Three gravitating masses, 1, 4 and 12

In the 3D continuum (ħ = 1), three particles with masses 1, 4 and 12 have
H = p₁²/2 + p₂²/8 + p₃²/24 − 4/r₁₂ − 12/r₁₃ − 48/r₂₃.
E is the bottom of the spectrum at zero total momentum.

Final and intermediate bounds are rounded outwards (lower ones down, upper ones up), with their coefficients rounded in the safe direction and the minima after the result to the nearest. Gaps come from the printed bounds.

1. Pairs. If the momentum k is conjugate to a separation r, then ak² − g/r is a hydrogen atom, so at least −g²/(4a). A sum of such terms is at least the sum of their minima. If each particle splits its kinetic energy equally among its pairs, they get a = 5/16, 13/48, 1/12, and E ≥ −(16/(5/16) + 144/(13/48) + 2304/(1/12))/4 = −458752/65 ≥ −7058.

2. Pairs at zero total momentum. Each of these momenta is conjugate to its pair's separation, and is squared using p₁ + p₂ + p₃ = 0:
k₁₂ = p₁, k₁₂² = p₁²
k₁₃ = 1.01p₁ + p₃/100, k₁₃² = 1.01p₁² + 0.0101p₂² − p₃²/100
k₂₃ = 0.726p₂ − 0.274p₃, k₂₃² = −0.198924p₁² + 0.726p₂² + 0.274p₃²
The kinetic energy is at least 0.132k₁₂² + 0.397k₁₃² + 0.166k₂₃², term by term:
p₁²: 0.132 + 1.01·0.397 − 0.198924·0.166 ≤ 1/2
p₂²: 0.0101·0.397 + 0.726·0.166 ≤ 1/8
p₃²: −0.01·0.397 + 0.274·0.166 ≤ 1/24
So E ≥ −(16/0.132 + 144/0.397 + 2304/0.166)/4 ≥ −3591.

3. Local energy. The positive ψ = exp(−3.2r₁₂ − 144r₁₃/13 − 144r₂₃) cancels every 1/r, and by Barta's inequality E is at least the least value of
Hψ/ψ = −6.4 − 864/13 − 3456 − (2304/65)·cos θ₁ − 115.2·cos θ₂ − (1728/13)·cos θ₃,
where θᵢ is the triangle's angle at i. With unit vectors eᵢ along the opposite sides, taken round the triangle, Σ wᵢ cos θᵢ = w₁w₂w₃(Σ 1/wᵢ² − |Σ eᵢ/wᵢ|²)/2. Here that vector's length is at least 65/2304 − 13/1728 − 5/576 ≥ 0, so the cosine terms are largest on a line with particle 1 in the middle, where they give 1728/13 + 115.2 − 2304/65 = 13824/65. So E ≥ −3742.

4. A trial state. Any state's mean energy bounds E from above. Put r₁₂ = x + y, r₁₃ = x + z, r₂₃ = y + z, with volume r₁₂r₁₃r₂₃ dx dy dz. For the weight exp(−αx − βy − γz), let Π = αβγ. In units of 1/Π³, the overlap (the integral of 1) is 2(α + β + γ)(αβ + αγ + βγ) − 4Π, and the integral of 1/r₁₂ is 2α²β² + (α + β + γ)Π. By parts, ψ = e^(−F) has ⟨p²⟩ = ⟨∇²F⟩/2. Take ψ = exp(−r₁₃/2 − 9r₂₃/2).
ψ² has (α, β, γ) = (1, 9, 10), Π = 90 and overlap 2·20·109 − 4·90 = 4000. 1/r₁₂ gives 2·9² + 1800 = 1962, 1/r₁₃ gives 2·10² + 1800 = 2000 and 1/r₂₃ gives 2·90² + 1800 = 18000.
Then p₁² gives (1/2)·2000 = 1000, p₂² gives (9/2)·18000 = 81000 and p₃² gives (1/2)·2000 + (9/2)·18000 = 82000. The kinetic energy is (1/2)·1000 + (1/8)·81000 + (1/24)·82000 = 42125/3 and the net attraction is 4·1962 + 12·2000 + 48·18000 = 895848.
Multiplying the exponents by λ gives ⟨H⟩ ≤ 3.5105λ² − 223.96λ. At λ ≈ 31.90, E ≤ −223.96²/(4·3.5105) ≤ −3572.

Result: −3591 ≤ E ≤ −3572. Relative to the trial state's total binding, 3572, the gaps are 97.6% (equal shares), 0.53% (tuned shares) and 4.8% (local energy). A large basis gives −3576 (uncertified), 15 above the lower bound and 4 below the upper.

Since ⟨k²⟩ ≥ ⟨1/r⟩², step 2 also shows that the true ground state has Σ a(⟨1/r⟩ − g/(2a))² ≤ 3591 − 3572 = 19. Hence
⟨1/r₁₂⟩ lies within √(19/0.132) of 4/(2·0.132), so between 3.1 and 27.2; the trial state has 15.6.
⟨1/r₁₃⟩ lies within √(19/0.397) of 12/(2·0.397), so between 8.1 and 22.1; the trial state has 16.0.
⟨1/r₂₃⟩ lies within √(19/0.166) of 48/(2·0.166), so between 133 and 156; the trial state has 144.

Second case. Three particles with masses 1, 4 and 12 have
H = p₁²/2 + p₂²/8 + p₃²/24 − 1/r₁₂ − 1/r₁₃ − 1/r₂₃.

1. Pairs. If each particle splits its kinetic energy equally among its pairs, they get a = 5/16, 13/48, 1/12, and E ≥ −(1/(5/16) + 1/(13/48) + 1/(1/12))/4 = −307/65 ≥ −4.724.

2. Pairs at zero total momentum.
k₁₂ = 5p₁/6 − p₂/6, k₁₂² = 5p₁²/6 + p₂²/6 − 5p₃²/36
k₁₃ = 0.9p₁ − p₃/10, k₁₃² = 0.9p₁² − 0.09p₂² + p₃²/10
k₂₃ = 2p₂/3 − p₃/3, k₂₃² = −2p₁²/9 + 2p₂²/3 + p₃²/3
The kinetic energy is at least 0.3k₁₂² + 55k₁₃²/174 + 9k₂₃²/58, term by term:
p₁²: (5/6)·0.3 + 0.9·(55/174) − (2/9)(9/58) = 1/2
p₂²: (1/6)·0.3 − 0.09·(55/174) + (2/3)(9/58) = 1/8
p₃²: −(5/36)·0.3 + 0.1·(55/174) + (1/3)(9/58) = 1/24
So E ≥ −(1/0.3 + 1/(55/174) + 1/(9/58))/4 = −3203/990 ≥ −3.236.

3. Local energy. The positive ψ = exp(−0.8r₁₂ − 12r₁₃/13 − 3r₂₃) cancels every 1/r, and by Barta's inequality E is at least the least value of
Hψ/ψ = −0.4 − 6/13 − 3/2 − (48/65)·cos θ₁ − 0.6·cos θ₂ − (3/13)·cos θ₃,
where θᵢ is the triangle's angle at i. With unit vectors eᵢ along the opposite sides, taken round the triangle, Σ wᵢ cos θᵢ = w₁w₂w₃(Σ 1/wᵢ² − |Σ eᵢ/wᵢ|²)/2. Here that vector's length is at least 13/3 − 65/48 − 5/3 ≥ 0, so the cosine terms are largest on a line with particle 3 in the middle, where they give 48/65 + 0.6 − 3/13 = 72/65. So E ≥ −3.470.

4. A trial state. Take ψ = exp(−r₁₂ − 3r₁₃/2 − 9r₂₃/2).
ψ² has (α, β, γ) = (5, 11, 12), Π = 660 and overlap 2·28·247 − 4·660 = 11192. 1/r₁₂ gives 2·55² + 18480 = 24530, 1/r₁₃ gives 2·60² + 18480 = 25680 and 1/r₂₃ gives 2·132² + 18480 = 53328.
Then p₁² gives 24530 + (3/2)·25680 = 63050, p₂² gives 24530 + (9/2)·53328 = 264506 and p₃² gives (3/2)·25680 + (9/2)·53328 = 278496. The kinetic energy is (1/2)·63050 + (1/8)·264506 + (1/24)·278496 = 304769/4 and the net attraction is 24530 + 25680 + 53328 = 103538.
Multiplying the exponents by λ gives ⟨H⟩ ≤ 6.8078λ² − 9.2510λ. At λ ≈ 0.6794, E ≤ −9.2510²/(4·6.8078) ≤ −3.142.

Result: −3.236 ≤ E ≤ −3.142. Relative to the trial state's total binding, 3.142, the gaps are 50.4% (equal shares), 3.0% (tuned shares) and 10.4% (local energy). A large basis gives −3.146 (uncertified).

In the trial state at λ = 0.6794, ⟨p₁²⟩ ≈ 2.6003, ⟨p₂²⟩ ≈ 10.909 and ⟨p₃²⟩ ≈ 11.486. The pair terms of step 2 then average:
12: 0.3·2.3898 − 1.4891 ≈ −0.772, against the minimum −0.833
13: (55/174)·2.5071 − 1.5589 ≈ −0.766, against the minimum −0.791
23: (9/58)·10.523 − 3.2372 ≈ −1.604, against the minimum −1.611

Third case. Three particles with masses 1, 4 and 12 have
H = p₁²/2 + p₂²/8 + p₃²/24 − 1/r₁₂ − 1/r₁₃ − 3/r₂₃.

1. Pairs. If each particle splits its kinetic energy equally among its pairs, they get a = 5/16, 13/48, 1/12, and E ≥ −(1/(5/16) + 1/(13/48) + 9/(1/12))/4 = −1867/65 ≥ −28.73.

2. Pairs at zero total momentum.
k₁₂ = 0.97p₁ − 0.03p₂, k₁₂² = 0.97p₁² + 0.03p₂² − 0.0291p₃²
k₁₃ = p₁, k₁₃² = p₁²
k₂₃ = 0.7p₂ − 0.3p₃, k₂₃² = −0.21p₁² + 0.7p₂² + 0.3p₃²
The kinetic energy is at least 0.282k₁₂² + 0.261k₁₃² + 0.166k₂₃², term by term:
p₁²: 0.97·0.282 + 0.261 − 0.21·0.166 ≤ 1/2
p₂²: 0.03·0.282 + 0.7·0.166 ≤ 1/8
p₃²: −0.0291·0.282 + 0.3·0.166 ≤ 1/24
So E ≥ −(1/0.282 + 1/0.261 + 9/0.166)/4 ≥ −15.40.

3. Local energy. The positive ψ = exp(−0.8r₁₂ − 12r₁₃/13 − 9r₂₃) cancels every 1/r, and by Barta's inequality E is at least the least value of
Hψ/ψ = −0.4 − 6/13 − 27/2 − (48/65)·cos θ₁ − 1.8·cos θ₂ − (9/13)·cos θ₃,
where θᵢ is the triangle's angle at i. Dropping the square leaves (1.8·(48/65)/(9/13) + 1.8·(9/13)/(48/65) + (48/65)·(9/13)/1.8)/2 ≈ 1.9458. So E ≥ −16.31.

4. A trial state. Take ψ = exp(−r₁₂/2 − r₁₃ − 7r₂₃).
ψ² has (α, β, γ) = (3, 15, 16), Π = 720 and overlap 2·34·333 − 4·720 = 19764. 1/r₁₂ gives 2·45² + 24480 = 28530, 1/r₁₃ gives 2·48² + 24480 = 29088 and 1/r₂₃ gives 2·240² + 24480 = 139680.
Then p₁² gives (1/2)·28530 + 29088 = 43353, p₂² gives (1/2)·28530 + 7·139680 = 992025 and p₃² gives 29088 + 7·139680 = 1006848. The kinetic energy is (1/2)·43353 + (1/8)·992025 + (1/24)·1006848 = 1501053/8 and the net attraction is 28530 + 29088 + 3·139680 = 476658.
Multiplying the exponents by λ gives ⟨H⟩ ≤ 9.4937λ² − 24.117λ. At λ ≈ 1.270, E ≤ −24.117²/(4·9.4937) ≤ −15.31.

Result: −15.40 ≤ E ≤ −15.31. Relative to the trial state's total binding, 15.31, the gaps are 87.7% (equal shares), 0.59% (tuned shares) and 6.5% (local energy). A large basis gives −15.32 (uncertified).

Since ⟨k²⟩ ≥ ⟨1/r⟩², step 2 also shows that the true ground state has Σ a(⟨1/r⟩ − g/(2a))² ≤ 15.40 − 15.31 = 0.09. Hence
⟨1/r₁₂⟩ lies within √(0.09/0.282) of 1/(2·0.282), so between 1.20 and 2.34; the trial state has 1.83.
⟨1/r₁₃⟩ lies within √(0.09/0.261) of 1/(2·0.261), so between 1.32 and 2.51; the trial state has 1.87.
⟨1/r₂₃⟩ lies within √(0.09/0.166) of 3/(2·0.166), so between 8.29 and 9.78; the trial state has 8.98.